Temple and Schur bounds for Fe₄ as a sulfide-bridged cubane

Sites 1, 3, 4 are Fe³⁺ (s = 5/2); site 2 is Fe²⁺ (s = 2). H = Σ J Sᵢ·Sⱼ over 6 bonds (model values, cm⁻¹):
J = 400 on 1–3, 3–4
J = 250 on 1–2, 1–4, 2–3
J = 220 on 2–4
Bound E(S), the lowest energy of total spin S, and find the ground state's spin.

Bounds are rounded outwards (lower ones down, upper ones up), and the squared elements w and the terms of Schur's sum are rounded up. Errors and differences come from the printed numbers.

With S(…) summing spins, H is H₀ = 250 S₁·S₄ + 400 S(1,4)·S₃ + 250 S(1,3,4)·S₂ plus V = −30 S₂·S₄. If S(1,4) and S(1,3,4) have spins a and b, H₀ has Kambe's levels ε = −75 a(a+1) + 75 b(b+1) + 125 S(S+1) − 4687.5. Also −30 S₂·S₄ ≥ −30×2×(5/2) = −150.

By Weyl, a sector's nth level is at least its nth ε − 150; ρ is this bound for n = 2. Its first Kambe state has ⟨H⟩ = η ≥ E, where each bond of V adds J × projection factors × the dot product of the groups it joins. V's squared elements w to other states follow from 6j symbols, and only nonzero ones are listed. Temple gives E ≥ η − Σw/(ρ − η) if η < ρ. The Schur complement gives E ≥ L if L < ρ and Σ w/(ε − 150 − L) ≤ η − L.

S = 1/2, 10 multiplets: (a, b) = (5, 5/2) at ε = −6187.5, (4, 3/2) at −5812.5, (4, 5/2) at −5437.5, (3, 3/2) at −5212.5, …
  η = −6187.5 − 30×(6/7)×(−7) = −6007.5, and ρ = −5962.5.
  To (4, 3/2) at −5812.5: w = 30²×11/18 = 550
  To (4, 5/2) at −5437.5: w = 30²×11/9 = 1100
  Temple: E ≥ −6007.5 − 1650/45 ≥ −6044.17.
  Schur: L = −6019.67 works, as 550/57.17 + 1100/432.17 ≤ 9.621 + 2.546 = 12.167 ≤ 12.17.

S = 3/2, 17 multiplets: (a, b) = (5, 5/2) at ε = −5812.5, (4, 3/2) at −5437.5, (5, 7/2) at −5287.5, (3, 1/2) at −5062.5, …
  η = −5812.5 − 30×(6/7)×(−11/2) = −79395/14, between −5671.072 and −5671.071, and ρ = −5587.5.
  To (4, 3/2) at −5437.5: w = 30²×77/36 = 1925
  To (5, 7/2) at −5287.5: w = 30²×45/49 < 826.6
  To (4, 5/2) at −5062.5: w = 30²×1331/1764 < 679.1
  To (4, 7/2) at −4537.5: w = 30²×5/441 < 10.21
  Temple: E ≥ −5671.072 − 3440.91/83.571 ≥ −5712.25.
  Schur: L = −5693.83 works, as 1925/106.33 + 826.6/256.33 + 679.1/481.33 + 10.21/1006.33 ≤ 18.105 + 3.225 + 1.411 + 0.011 = 22.752 ≤ 22.758.

Diagonalization certifies −6010.9304 ≤ E(1/2) ≤ −6010.9303. Errors from that upper end, relative to η − E ≈ −6007.5 + 6010.9303 = 3.4303, with Schur and Ritz keeping the lowest Kambe states exactly:
  Weyl: ≥ −6337.5 (9520%)
  Temple: ≥ −6044.17 (969%)
  1 state: ≥ −6019.67 (255%), ≤ −6007.5 (100%)
  2 states: ≥ −6012.02 (32%), ≤ −6009.15 (52%)
  3 states: ≥ −6010.944 (0.40%), ≤ −6010.885 (1.3%)
  5 states: ≥ −6010.9305 (<0.01%), ≤ −6010.9300 (<0.01%)

For other spins Weyl gives E(5/2) ≥ −5337.5 from (5, 5/2), E(7/2) ≥ −4462.5 from (5, 5/2), E(9/2) ≥ −3337.5 from (5, 5/2), and no less for the rest. So S = 1/2 is lowest, by between −5693.83 + 6010.9303 = 317.1003 and −5671.071 + 6010.9304 = 339.8594 cm⁻¹.